A renormalized lower bound for the spin-1 Heisenberg chain with biquadratic exchange

Each site n ∈ ℤ has a spin Sₙ of length 1 (ħ = 1), and

H = Σₙ [Sₙ·Sₙ₊₁ + 0.2 (Sₙ·Sₙ₊₁)²].

Bound the ground-state energy per site, e, by consistent marginals that a matrix-product tensor compresses.

Bounds are rounded outwards (lower ones down, upper ones up). Gaps come from the printed numbers.

Take the matrix-product state with A(+) = [[2, 2], [−2, −2]], A(0) = [[0, 3], [3, 0]] and A(−) = [[−2, 2], [−2, 2]]. On the entries 11, 12, 22 of a symmetric M, its transfer map M → ΣAMAᵀ is [[8, 0, 17], [0, −7, 0], [17, 0, 8]], with leading eigenvalue 25. Contracting with the fixed point [[0.500, 0], [0, 0.500]] (shown rounded) on both sides gives ⟨Sₙ·Sₙ₊₁⟩ = −1.331200 and ⟨(Sₙ·Sₙ₊₁)²⟩ = 2.000000, so e ≤ −0.9311, allowing for the rounding of these means. Bond dimension χ = 48 gives e ≤ −0.9455. The best product state found has −0.6000, which puts the correlation energy at about 0.3455. Gaps to −0.9455, in brackets below, are fractions of that.

Minimizing the energy over density matrices of a window whose left and right marginals agree gives e ≥ −1.20001 on 2 sites (74%), −0.985 on 3 (11%), −0.985 on 4 (11%) and −0.956 on 5 (3.0%), the last in 0.4 s.

Beyond four sites, keep only ω = (1⊗W⊗1)ρ(1⊗W⊗1)ᵀ, of side 9χ², where W sends the inner spins to the product of their matrices: ++ → [[0, 0], [0, 0]], +0 → [[6, 6], [−6, −6]], +− → [[−8, 8], [8, −8]], 0+ → [[−6, −6], [6, 6]], 00 → [[9, 0], [0, 9]], 0− → [[−6, 6], [−6, 6]], −+ → [[−8, −8], [−8, −8]], −0 → [[6, −6], [6, −6]], −− → [[0, 0], [0, 0]], and so on. If R and L multiply in one more spin's matrix on the right and on the left, the next length's ω′ ⪰ 0 has tr_right ω′ = (1⊗R)ω(1⊗R)ᵀ and tr_left ω′ = (L⊗1)ω(L⊗1)ᵀ. The state is also averaged over rotations about z and the rotation by π about x, which the four-site ρ must respect. The true state meets all these conditions whatever the tensor, so each entry below is a lower bound on e. A column ends when it stalls, closes the gap or grows costly.

sites | side of ρ | the tensor above | a χ = 3 tensor with energy −0.9359
6 | 729 | −0.957 (3.3%), 0.2 s | −0.956 (3.0%), 1 s
8 | 6561 | −0.9527 (2.1%), 0.3 s | −0.9491 (1.0%), 4 s
12 | 3¹² | −0.9522 (1.9%), 0.5 s | −0.9472 (0.49%), 8 s
16 | 3¹⁶ | −0.9522 (1.9%), 0.7 s | −0.9471 (0.46%), 17 s
24 | 3²⁴ | not run | −0.9471 (0.46%), 26 s

Compression leaves a gap of 0.0016 at best in this table, 6.6 times smaller than the 0.0105 of five full sites. A random χ = 2 tensor gives −0.9539 (2.4%) on 12 sites. Altogether −0.9471 ≤ e ≤ −0.9455. The lower bound comes from the table's entry for 24 sites and χ = 3, and the upper from the state with χ = 48, by separate certificates that are not printed.

uncertified mean | optimum on 24 sites, χ = 3 | a trial state of large χ
Sₙ·Sₙ₊₁ | −1.3871 | −1.3808
(Sₙ·Sₙ₊₁)² | 2.2001 | 2.1763